Raising a lower bound with batches of operators: 7 electrons in 6 orbitals of nitrogen difluoride with its F1–N–F3 angle at 145°

Nitrogen difluoride (F₂N, SMILES F[N]F, with its heavy atoms numbered from the left), with its F1–N–F3 angle set to 145°. Bond lengths in Å: F1–N, N–F3 1.33. We keep 7 electrons in 6 localized ROHF/6-31G* orbitals of the doublet, and freeze the other 18. Filled in the mean field: 1 = σ(F1–N), 2 = σ(N–F3), 3 = sp(N). Half filled: 4 = p(N). Empty: 5 = σ*(F1–N), 6 = σ*(N–F3).

Let a_p and b_p remove an up and a down electron from orbital p, and E_pq = a_p†a_q + b_p†b_q. Then H = Σ h_pq E_pq + ½ Σ (pq|rs) (E_pq E_rs − δ_qr E_ps) is defined by these rounded integrals, with h_pq = h_qp and (pq|rs) = (qp|rs) = (rs|pq). Any others are set to zero. That can drop small repulsion integrals, apart from their mean field, which we add to h. With that and the rounding, this H is only a model of the active space. Energies are in millihartree.
h11 = −4226, h22 = −4226, h33 = −4085, h44 = −3818, h55 = −3444, h66 = −3444, h12 = −36, h13 = −290, h15 = 440, h16 = 13, h23 = −290, h25 = −13, h26 = −440, h35 = 17, h36 = −17, h56 = 22
(11|11) = 869, (11|22) = 382, (11|33) = 486, (11|44) = 530, (11|55) = 743, (11|66) = 455, (22|22) = 869, (22|33) = 486, (22|44) = 530, (22|55) = 455, (22|66) = 743, (33|33) = 806, (33|44) = 653, (33|55) = 562, (33|66) = 562, (44|44) = 689, (44|55) = 586, (44|66) = 586, (55|55) = 724, (55|66) = 527, (66|66) = 724
(12|12) = 9, (13|13) = 20, (14|14) = 20, (15|15) = 216, (16|16) = 18, (23|23) = 20, (24|24) = 20, (25|25) = 18, (26|26) = 216, (34|34) = 106, (35|35) = 53, (36|36) = 53, (45|45) = 35, (46|46) = 35, (56|56) = 33
(11|13) = 34, (11|15) = 92, (11|16) = −22, (11|25) = −31, (11|26) = 106, (11|35) = −74, (11|36) = −35, (22|15) = −106, (22|16) = 31, (22|23) = 34, (22|25) = 22, (22|26) = −92, (22|35) = 35, (22|36) = 74, (33|12) = −5, (33|15) = −125, (33|16) = −23, (33|25) = 23, (33|26) = 125, (33|35) = 37, (33|36) = −37, (33|56) = 62, (44|12) = 11, (44|13) = 21, (44|15) = −119, (44|23) = 21, (44|26) = 119, (44|35) = −7, (44|36) = 7, (44|56) = 22, (55|12) = 6, (55|13) = 23, (55|15) = 4, (55|16) = −12, (55|23) = 9, (55|25) = −19, (55|26) = 118, (55|35) = −42, (55|36) = −17, (55|56) = 11, (66|12) = 6, (66|13) = 9, (66|15) = −118, (66|16) = 19, (66|23) = 23, (66|25) = 12, (66|26) = −4, (66|35) = 17, (66|36) = 42, (66|56) = 11
(12|15) = −18, (12|16) = 10, (12|25) = −10, (12|26) = 18, (12|56) = −12, (13|15) = −20, (13|16) = −3, (13|23) = −7, (13|25) = −5, (13|26) = 8, (13|35) = −27, (13|36) = −15, (14|24) = 8, (14|34) = 22, (14|45) = −23, (14|46) = 8, (15|16) = −15, (15|23) = −8, (15|25) = −3, (15|26) = −42, (15|35) = −15, (15|36) = −7, (15|56) = −9, (16|23) = 5, (16|25) = −10, (16|26) = −3, (16|35) = 4, (16|36) = 13, (16|56) = −18, (23|25) = 3, (23|26) = 20, (23|35) = 15, (23|36) = 27, (24|34) = 22, (24|45) = −8, (24|46) = 23, (25|26) = −15, (25|35) = 13, (25|36) = 4, (25|56) = 18, (26|35) = −7, (26|36) = −15, (26|56) = 9, (34|45) = −26, (34|46) = 26, (35|36) = 29, (35|56) = 8, (36|56) = −8, (45|46) = −7

E₀ is the lowest energy of this finite-basis H for 7 electrons with total spin 1/2. ⟨H⟩ is linear in the moments γ_pq = ⟨E_pq⟩ and Γ(pq|rs) = ⟨E_pq E_rs⟩ − δ_qr γ_ps, the spin-free one- and two-electron reduced density matrices (RDMs). As H is real, we can take the state to be real, with γ_pq = γ_qp and Γ(pq|rs) = Γ(rs|pq) = Γ(qp|sr). Minimizing ⟨H⟩ over all values of the moments that meet a chosen set of necessary conditions is a semidefinite program, and gives a lower bound (the variational 2-RDM method, or bootstrap).

Our operators are the excitations E_pq, the triplet excitations M_pq = √6 b_p†a_q, the singlet pairs S_pq = b_q a_p + b_p a_q, the triplet pairs T_pq = √6 a_q a_p, the hole pairs S† and T†, and c_p = √2 a_p and c†. The square roots only clear fractions. Averaging a state over all directions of its spin leaves γ and Γ unchanged, so we always do so, for trial states too. Then γ and Γ determine the averages of our operators' products.

The N-representability conditions that we impose are:
- Sum rules, two for the number of electrons and one for the total spin: Σ γ_pp = 7, Σ_r Γ(pq|rr) = 6γ_pq and Σ Γ(pq|qp) = −12.
- Box bounds: 0 ≤ γ_pp ≤ 2, 0 ≤ Γ(pp|qq) ≤ 4, and any other γ is within ±1 and Γ within ±2.
- ⟨A†A⟩ ≥ 0 for each single operator A above.
- The square O†O has ⟨O†O⟩ ≥ 0 for every real combination O of the operators in a chosen basis, so that their moment matrix ⟨A†B⟩ is positive semidefinite. It has a block for each type of operator, and the constant 1 counts as type E. Complete blocks give the P (S, T), Q (S†, T†) and G (E, M) conditions.

This H is small enough to diagonalize, so we do that first. To make a trial state, we take the main kets of the exact lowest state, and optimize and round their amplitudes. This trial state, which we don't normalize, gives an upper bound. In its kets, pq creates the singlet pair a_p†b_q† + a_q†b_p†, pp creates a_p†b_p†, and a lone p creates a_p†.
ψ = 200|11 22 33 4⟩ − 23|11 33 66 4⟩ − 23|22 33 55 4⟩ − 7|11 22 55 4⟩ − 7|11 22 66 4⟩ + 6|11 22 34 5⟩ − 6|11 22 34 6⟩ − 6|11 23 66 4⟩ − 6|13 22 55 4⟩ − 4|11 24 33 6⟩ + 4|14 22 33 5⟩ + 3|11 22 35 4⟩ − 3|11 22 36 4⟩ − 3|11 22 56 4⟩ + 3|11 33 56 4⟩ + 3|22 33 56 4⟩ − 2|12 33 56 4⟩ + 2|15 26 33 4⟩ + 2|33 55 66 4⟩
Its energy is U ≈ −17811.539, and its correlation energy, counted from its first ket, is 62. The orbitals hold 1.97, 1.97, 1.99, 1.00, 0.04 and 0.04 electrons, each rounded separately. By the gap we mean U minus the lower bound, and by a gain or loss a rise or fall of the lower bound. We also solve with complete blocks beforehand, and use that bound and E₀ to judge our progress and decide when to stop.

We start from the 100 operators that come nearest to annihilating ψ, and add 5 by a quick search that, after each solve, takes the candidate with the highest estimated gain per operator. That gives this basis:
Block E: all but the constant, E11, E22, E33, E41, E42, E43, E51, E52, E53, E54, E61, E62, E63 and E64
Block M: all but M41, M42, M43, M51, M52, M53, M54, M61, M62, M63 and M64
Block S: all but S11, S12, S13, S14, S22, S23, S24, S33 and S34
Block S†: all but S45† and S46†
Block T: all but T12, T13, T14, T23, T24 and T34
Block T†: all but T45† and T46†
Block c: c5, c6
Block c†: c1†, c2†, c3†
The bound is then −17896.9.

For a large molecule, one solve for each operator is too slow, so here we add batches of up to 5. A candidate is an operator or small group that would give its block a negative eigenvalue at the minimizer, and its square is that of the lowest eigenvector. In each round we shortlist up to 80 candidates, by cheap estimates that use ψ. Choices are made before rounding, and ties or very near ties are broken arbitrarily. Gains, losses and computed bounds follow from the rounded gaps, so a very small gain or loss shows as zero. Moments, matrix entries, weights and other diagnostics are each rounded from unrounded values, so they can disagree in the last digits, or show as zero when small. Numbers are computed in floating point unless they are called proved. Proved bounds are rounded outwards, and the windows between them come from the printed numbers, as do percentages. By the minimizer we mean the optimal moments, taken near their analytic centre if they aren't unique.

If a square averages to −v at the minimizer, forcing it up to zero should raise the bound by about kv²/2, where k is its stiffness. A new operator often gains more than that, since it allows other squares too. One extra solve gives the stiffness of every square: 1/k = gᵀ(∇²Φ)⁻¹g, where g is the gradient of that average with respect to the independent moments, and Φ = −μ Σ log det is the interior-point solver's barrier, summed over the blocks and scalar inequalities, at the central path's point with μ = gap/200.

Candidates can overlap, if they push the minimizer the same way. With C_ij = g_iᵀ(∇²Φ)⁻¹g_j, the overlap of two is C_ij/√(C_ii C_jj), and a batch's joint estimate is the maximum of w·v − wᵀCw/2 over weights w ≥ 0. We fill batches in several ways: by violation per operator, by estimate per operator, by whatever adds most to the joint estimate per operator, and by estimate within each of the two most promising blocks, if that gives a full batch that is new. To offset the factors √6, we divide the violations in blocks M, T and T† by 3 before comparing them. We then solve again for each batch and keep the best. The gains of single candidates and pairs are shown only for comparison, and the pairs are mostly those with the lowest and highest overlaps.

The dual solution is a certificate: it writes ⟨H⟩ as the bound plus nonnegative terms, such as weighted squares. A term's slack is its value in ψ, so the slacks add up to the gap and show where the bound, or ψ, falls short. In a tight certificate, an operator's square can therefore have a large weight only if the operator nearly annihilates ψ. A certificate's split into squares isn't unique, so squares that we quote in different places can come from different splits.

Round 1. The gap is 85.4.
Slack in each block or other part of the certificate, leaving out any that rounds to zero: E 8, M 19, S 6, S† 29, T 2, T† 21.
Terms with most slack, taking at most one from each block: the square of T12† + 0.36 T13† − 0.36 T23† − 0.19 T56† + … with weight 85 has 16; the square of S11† + S22† + 0.79 S33† − 0.41 S12† + … with weight 80 has 14; the square of M35 − M36 + 0.95 M15 − 0.95 M26 + … with weight 28 has 13.
The candidates in any of the batches:
add | lowest eigenvector of the enlarged matrix | eigenvalue −v | eigenvector's square in ψ | k | kv²/2 | gain
E11 | 0.5 E26 − 0.5 E15 + 0.5 E44 − 0.3 E11 + … | −0.071 | 0.044 | 400 | 1.0 | 1.8
E51 | 0.8 E26 − 0.5 E15 − 0.3 E51 − 0.1 E55 + … | −0.23 | 0.15 | 750 | 20 | 23.3
E52 | 0.8 E16 − 0.3 E56 + 0.2 E36 + 0.2 E52 + … | −0.040 | 0.066 | 1600 | 1.3 | 2.7
E61 | 0.8 E25 + 0.3 E65 + 0.2 E35 + 0.2 E61 + … | −0.040 | 0.066 | 1600 | 1.3 | 2.7
E62 | 0.8 E15 − 0.5 E26 − 0.3 E62 + 0.1 E66 + … | −0.23 | 0.15 | 750 | 20 | 23.3
S11 | 0.8 S55 + 0.5 S15 + 0.2 S11 − 0.2 S35 + … | −0.12 | 0.041 | 820 | 5.9 | 8.9
S12 | 0.9 S56 − 0.3 S44 + 0.2 S16 − 0.2 S12 + … | −0.050 | 0.041 | 350 | 0.4 | 0.7
S13 | 0.6 S15 + 0.6 S55 − 0.4 S35 − 0.1 S13 + … | −0.017 | 0.037 | 1900 | 0.3 | 1.0
S22 | 0.8 S66 − 0.5 S26 + 0.2 S22 + 0.2 S36 + … | −0.12 | 0.041 | 820 | 5.9 | 8.9
S33 | 0.5 S56 + 0.5 S55 + 0.5 S66 + 0.1 S33 + … | −0.075 | 0.076 | 460 | 1.3 | 2.5
S45† | 0.8 S14† + 0.4 S24† + 0.3 S34† − 0.3 S45† | −0.081 | 0.067 | 660 | 2.2 | 3.5
Some pairs of them:
one | other | overlap | gain from both
E11 | E51 | 0.42 | 25.4
E51 | E62 | 0.75 | 37.5
E51 | S33 | −0.19 | 25.9
S13 | S33 | 0.37 | 3.3
The batches:
filled by | candidates | sum of estimates | joint estimate | gain
most violated | E51; E62; S11; S22; S45† | 54.0 | 29 | 48.0
highest estimates | E51; E62; S11; S22; S45† | 54.0 | 29 | 48.0
best joint estimate | E51; S22; S33; S11; E62 | 53.1 | 32 | 50.6
block E only | E51; E62; E52; E61; E11 | 43.6 | 23 | 40.7
block S only | S11; S22; S33; S12; S13 | 13.8 | 13 | 23.4
We keep E51, E62, S11, S22 and S33. To see why E15 and E51 go together, note that E15|22 33 55 4⟩ = E51|11 22 33 4⟩. These kets have amplitudes −23 and 200 in ψ, so they cancel in E15 + 0.12 E51. Its square averages to 0.0046 in ψ, against 0.030 for E15 alone. The new certificate has E51 in the square of E15 − 0.68 E26 − 0.35 E36 + 0.19 E51 + …, with weight 121, and its cross terms with E51 supply −31 of the coefficient −84 of Γ(15|26) in ⟨H⟩.

Round 2. The gap is 34.8.
The off-diagonal moments that lower the minimizer's energy most, relative to ψ, are Γ(15|15) = −0.27 (−0.22 in ψ; coefficient 216 in ⟨H⟩, counting every term with this moment), Γ(26|26) = −0.27 (−0.22 in ψ; coefficient 216 in ⟨H⟩) and Γ(14|45) = 0.19 (0.04 in ψ; coefficient −46 in ⟨H⟩).
The candidates in any of the batches:
add | eigenvector | −v | in ψ | k | kv²/2 | gain
E11, E22 | 0.5 E11 − 0.5 E22 + 0.4 E55 − 0.4 E66 + … | −0.039 | 0.0049 | 2600 | 2.0 | 5.1
E41 | E45 − 0.2 E41 − 0.07 E46 − 0.06 E24 + … | −0.028 | 0.039 | 820 | 0.3 | 0.6
E53 | 0.6 E16 + 0.4 E36 − 0.4 E26 + 0.1 E53 + … | −0.029 | 0.024 | 3400 | 1.4 | 2.0
E53, E63 | 0.4 E16 + 0.4 E25 + 0.4 E35 + 0.4 E36 + … | −0.052 | 0.032 | 2200 | 3.0 | 3.9
E54 | 0.8 E34 + 0.6 E14 + 0.2 E24 − 0.2 E54 + … | −0.025 | 0.020 | 1300 | 0.4 | 0.8
E63 | 0.6 E25 + 0.4 E35 − 0.4 E15 + 0.1 E63 + … | −0.029 | 0.024 | 3400 | 1.4 | 2.0
M51 | 0.8 M15 − 0.4 M26 − 0.2 M16 − 0.1 M51 + … | −0.042 | 0.074 | 530 | 0.5 | 1.0
M53 | 0.6 M36 + 0.5 M26 − 0.4 M15 − 0.08 M53 + … | −0.026 | 0.10 | 1600 | 0.5 | 1.0
S45† | 0.8 S14† + 0.5 S34† − 0.2 S45† + 0.2 S24† | −0.048 | 0.037 | 1300 | 1.5 | 1.7
S45†, S46† | 0.6 S34† + 0.6 S14† + 0.6 S24† − 0.2 S45† + … | −0.078 | 0.049 | 1400 | 4.3 | 4.6
S46† | 0.8 S24† + 0.5 S34† + 0.2 S46† + 0.2 S14† | −0.048 | 0.037 | 1300 | 1.5 | 1.7
Some pairs of them:
one | other | overlap | gain from both
E41 | M51 | 0.30 | 1.2
E54 | S45† | 0.42 | 1.9
E63 | M53 | 0.38 | 2.5
S45† | S46† | −0.15 | 4.6
The batches:
filled by | candidates | sum of estimates | joint estimate | gain
most violated | S45†; S46†; E53; E63; E41 | 6.1 | 5.6 | 9.6
highest estimates | S45†, S46†; E53, E63; M53 | 7.8 | 7.2 | 9.0
best joint estimate | S45†, S46†; E53, E63; M51 | 7.8 | 7.4 | 10.5
block E only | E53, E63; E11, E22; E54 | 5.4 | 5.7 | 9.3
We keep E53, E63, M51, S45† and S46†.

Round 3. The gap is 24.28.
Slack by part: E 6.4, M 6.1, S 2.5, S† 6.8, T 1.0, T† 1.5.
Terms with most slack: the square of M15 + 0.65 M35 − 0.56 M26 − 0.51 M36 + … with weight 48 has 3.9; the square of S34† + 0.91 S24† + 0.54 S14† + 0.26 S46† + … with weight 52 has 2.7; the square of E16 − 0.96 E56 + 0.95 E65 + 0.9 E25 + … with weight 28 has 2.0.
The candidates in any of the batches:
add | eigenvector | −v | in ψ | k | kv²/2 | gain
1 | 0.5 E15 − 0.5 E44 − 0.4 E26 + 0.5 + … | −0.010 | 0.0031 | 2700 | 0.14 | 0.43
E22 | 0.5 E44 − 0.5 E15 − 0.5 E35 − 0.3 E22 + … | −0.016 | 0.0040 | 1200 | 0.15 | 0.46
E33 | 0.5 E44 − 0.5 E15 + 0.4 E26 − 0.3 E33 + … | −0.015 | 0.0042 | 1100 | 0.12 | 0.43
E42 | E46 − 0.2 E45 + 0.2 E42 + 0.07 E14 + … | −0.031 | 0.042 | 1100 | 0.53 | 0.92
M53 | 0.7 M15 + 0.3 M33 − 0.3 M26 + 0.06 M53 + … | −0.016 | 0.034 | 2300 | 0.29 | 0.72
M54 | 0.8 M34 + 0.5 M24 + 0.4 M14 + 0.05 M54 + … | −0.0085 | 0.014 | 2400 | 0.09 | 0.32
M62 | 0.8 M26 − 0.5 M15 − 0.1 M44 − 0.1 M62 + … | −0.043 | 0.049 | 830 | 0.77 | 1.65
M63 | 0.8 M15 + 0.4 M35 + 0.3 M33 − 0.05 M63 + … | −0.012 | 0.037 | 2600 | 0.19 | 0.53
M64 | 0.7 M34 + 0.6 M24 + 0.3 M14 − 0.06 M64 + … | −0.011 | 0.018 | 2100 | 0.13 | 0.41
S12 | 0.9 S56 − 0.3 S44 − 0.2 S66 − 0.07 S12 + … | −0.0078 | 0.0075 | 4000 | 0.12 | 0.18
S13 | 0.9 S55 + 0.3 S15 − 0.2 S56 − 0.09 S13 + … | −0.013 | 0.0059 | 3800 | 0.32 | 0.84
S14 | 0.9 S45 − 0.3 S46 − 0.1 S14 | −0.0040 | 0.031 | 1200 | 0.01 | 0.01
S23 | 0.9 S66 − 0.3 S26 − 0.2 S55 − 0.07 S23 + … | −0.0077 | 0.0046 | 5600 | 0.17 | 0.58
S24 | S46 − 0.2 S45 + 0.2 S24 | −0.027 | 0.044 | 890 | 0.32 | 0.38
Some pairs of them:
one | other | overlap | gain from both
1 | E22 | 0.90 | 2.64
1 | E33 | 0.95 | 0.45
1 | E42 | −0.09 | 1.44
S12 | S24 | −0.15 | 0.79
The batches:
filled by | candidates | sum of estimates | joint estimate | gain
most violated | E42; S24; E22; E33; M62 | 1.89 | 1.3 | 3.21
highest estimates | M62; E42; S13; S24; M53 | 2.23 | 1.5 | 3.60
best joint estimate | M62; E42; S13; S23; 1 | 1.93 | 1.8 | 4.63
block M only | M62; M53; M63; M64; M54 | 1.47 | 1.1 | 3.90
block S only | S13; S24; S23; S12; S14 | 0.94 | 1.0 | 3.04
We keep the constant, E42, M62, S13 and S23.

Round 4. The gap is 19.65.
Off the diagonal, the energy is lowered most by Γ(11|35) = 0.05 (0.00 in ψ; coefficient −148 in ⟨H⟩), Γ(22|36) = −0.05 (0.00 in ψ; coefficient 148 in ⟨H⟩) and Γ(15|15) = −0.251 (−0.223 in ψ; coefficient 216 in ⟨H⟩).
The candidates in any of the batches:
add | eigenvector | −v | in ψ | k | kv²/2 | gain
E11, E22 | 0.5 E11 − 0.5 E22 − 0.4 E66 + 0.4 E55 + … | −0.027 | 0.0038 | 4600 | 1.7 | 3.83
E41 | E45 − 0.2 E46 − 0.1 E41 − 0.1 E24 + … | −0.014 | 0.030 | 2200 | 0.22 | 0.52
E43 | 0.7 E46 − 0.7 E45 + 0.1 E43 + 0.1 E34 + … | −0.015 | 0.027 | 1600 | 0.18 | 0.53
E61 | 0.7 E15 − 0.6 E35 − 0.2 E16 − 0.04 E61 + … | −0.0025 | 0.0061 | 30000 | 0.09 | 0.37
M52 | 0.7 M16 + 0.5 M26 − 0.2 M15 + 0.04 M52 + … | −0.0060 | 0.015 | 4500 | 0.08 | 0.19
M53 | 0.6 M26 − 0.6 M15 + 0.5 M36 − 0.05 M53 + … | −0.011 | 0.027 | 4600 | 0.28 | 0.62
M54 | 0.9 M34 + 0.4 M14 + 0.3 M24 + 0.05 M54 + … | −0.0075 | 0.011 | 1500 | 0.04 | 0.23
M61 | 0.7 M25 + 0.5 M15 − 0.2 M36 + 0.04 M61 + … | −0.0060 | 0.016 | 4800 | 0.09 | 0.22
M63 | 0.7 M15 + 0.5 M35 − 0.4 M26 − 0.05 M63 + … | −0.010 | 0.026 | 4800 | 0.24 | 0.53
S34 | 0.8 S45 − 0.6 S46 − 0.1 S34 | −0.0067 | 0.024 | 970 | 0.02 | 0.02
Some pairs of them:
one | other | overlap | gain from both
E11, E22 | M52 | 0.04 | 4.32
E41 | M54 | −0.10 | 0.79
E43 | M54 | 0.27 | 0.66
E43 | S34 | 0.66 | 0.53
The batches:
filled by | candidates | sum of estimates | joint estimate | gain
most violated | E43; E41; E11, E22; S34 | 2.12 | 2.0 | 4.50
highest estimates | E11, E22; M53; M63; E41 | 2.44 | 2.6 | 5.20
best joint estimate | E11, E22; M53; M63; E41 | 2.44 | 2.6 | 5.20
block E only | E11, E22; E41; E43; E61 | 2.19 | 2.1 | 5.17
block M only | M53; M63; M61; M52; M54 | 0.73 | 0.74 | 1.85
We keep E11, E22, E41, M53 and M63. The sum E11 + E55 counts the electrons in σ(F1–N) and σ*(F1–N) together, and that number fluctuates much less than its parts: its variance is 0.0090 in ψ, against 0.056 for E11 alone. The new certificate has E11 in the square of E11 + 0.95 E55 − 0.85 E66 − 0.82 E22 + …, with weight 62.

Round 5. The gap is 14.45.
Slack by part: E 4.7, M 4.8, S 0.8, S† 2.9, T† 1.3.
Terms with most slack: the square of M15 − M26 + 0.66 M35 − 0.66 M36 + … with weight 55 has 2.2; the square of E11 − E22 + 0.98 E15 + 0.98 E26 + … with weight 38 has 1.1.
Off the diagonal, the energy is lowered most by Γ(11|35) = 0.024 (−0.001 in ψ; coefficient −148 in ⟨H⟩), Γ(22|36) = −0.024 (0.001 in ψ; coefficient 148 in ⟨H⟩) and Γ(15|15) = −0.239 (−0.223 in ψ; coefficient 216 in ⟨H⟩).
The candidates in any of the batches:
add | eigenvector | −v | in ψ | k | kv²/2 | gain
E43 | 0.7 E45 − 0.7 E46 − 0.1 E34 − 0.1 E43 + … | −0.012 | 0.028 | 2600 | 0.19 | 0.34
E52 | 0.6 E26 − 0.5 E36 − 0.4 E15 − 0.04 E52 + … | −0.0031 | 0.0046 | 41000 | 0.20 | 0.61
E54 | 0.9 E46 − 0.4 E45 + 0.2 E34 − 0.03 E54 + … | −0.00052 | 0.027 | 8300 | <0.01 | 0.02
E61 | 0.6 E15 − 0.5 E35 − 0.4 E26 − 0.04 E61 + … | −0.0031 | 0.0046 | 41000 | 0.20 | 0.61
E64 | 0.9 E45 − 0.4 E46 − 0.2 E34 − 0.03 E64 + … | −0.00052 | 0.027 | 8300 | <0.01 | 0.02
M52 | 0.5 M16 + 0.5 M26 − 0.5 M15 + 0.04 M52 + … | −0.010 | 0.016 | 4200 | 0.21 | 0.64
M52, M61 | 0.5 M15 − 0.5 M26 − 0.4 M16 + 0.4 M25 + … | −0.017 | 0.018 | 3800 | 0.55 | 1.29
M61 | 0.5 M25 + 0.5 M15 − 0.5 M26 + 0.04 M61 + … | −0.010 | 0.016 | 4200 | 0.21 | 0.64
S12 | 0.6 S56 − 0.5 S55 − 0.5 S66 − 0.06 S12 + … | −0.0071 | 0.0068 | 5900 | 0.15 | 0.27
Some pairs of them:
one | other | overlap | gain from both
E43 | E54 | 0.50 | 0.35
E43 | E61 | −0.04 | 0.95
E43 | E64 | 0.50 | 0.35
E61 | E64 | 0.02 | 0.62
The batches:
filled by | candidates | sum of estimates | joint estimate | gain
most violated | E43; S12; M52; M61; E52 | 0.96 | 0.73 | 2.14
highest estimates | M52, M61; E52; E61; E43 | 1.14 | 0.95 | 2.36
best joint estimate | M52, M61; E43; E52; E61 | 1.14 | 0.95 | 2.36
block E only | E52; E61; E43; E54; E64 | 0.59 | 0.55 | 1.65
We keep E43, E52, E61, M52 and M61.

With 25 operators added, the bound is −17823.63 and the gap is 12.09. We stop here, because little is left to gain in this way.

To judge what completing one block would gain, we can add up kv²/2 over the negative eigenvectors that it would have at the last minimizer:
block | lowest eigenvalue | Σ kv²/2 | gain
E | −0.0024 | 0.04 | 0.10
M | 0 | 0 | 0.00
S | −0.0035 | 0.06 | 0.12
T | 0.0085 | 0 | 0.00
T† | −0.0067 | 0.06 | 0.15
Completing every block, which gives all of P, Q and G, would leave a gap of 11.68. Adding the T1 and T2 conditions as well, ⟨O†O + OO†⟩ ≥ 0 for every cubic O, would leave 2.715.

The sum-of-squares certificate for the conditions that we chose, rounded to rational numbers and verified in exact arithmetic, proves E₀ ≥ −17823.63. These are some of its main squares:
weight | operator | slack
269 | E26 − 0.25 E36 − 0.25 E22 + 0.56 + … | 0.5
256 | E15 − 0.28 E35 + 0.26 E11 − 0.46 + … | 0.5
130 | M15 + 0.34 M35 − 0.19 M36 + 0.17 M31 + … | 1.0
128 | M26 + 0.32 M36 − 0.18 M32 + 0.16 M66 + … | 0.9
64 | S11† + 0.19 S23† + 0.13 S36† + 0.13 S55† + … | 0.05
61 | E11 + 0.97 E55 − 0.9 E22 − 0.89 E66 + … | 0.9
Since E26 puts an electron into the nearly full σ(N–F3), it nearly annihilates ψ, and its square averages to only 0.030 there.
Since E15 puts an electron into the nearly full σ(F1–N), it nearly annihilates ψ, and its square averages to only 0.030 there.
Note that S11†|22 33 55 4⟩ = S55†|11 22 33 4⟩. These kets have amplitudes −23 and 200 in ψ, so they cancel in S11† + 0.12 S55†. Its square averages to 0.0022 in ψ, against 0.053 for S11† alone.

With the trial state, we have proved −17823.63 ≤ E₀ ≤ −17811.53, a window of 12.10, or 20% of ψ's correlation energy. Our earlier diagonalization gave E₀ ≈ −17813.01, so the lower bound is off by 10.62 and the upper by 1.48.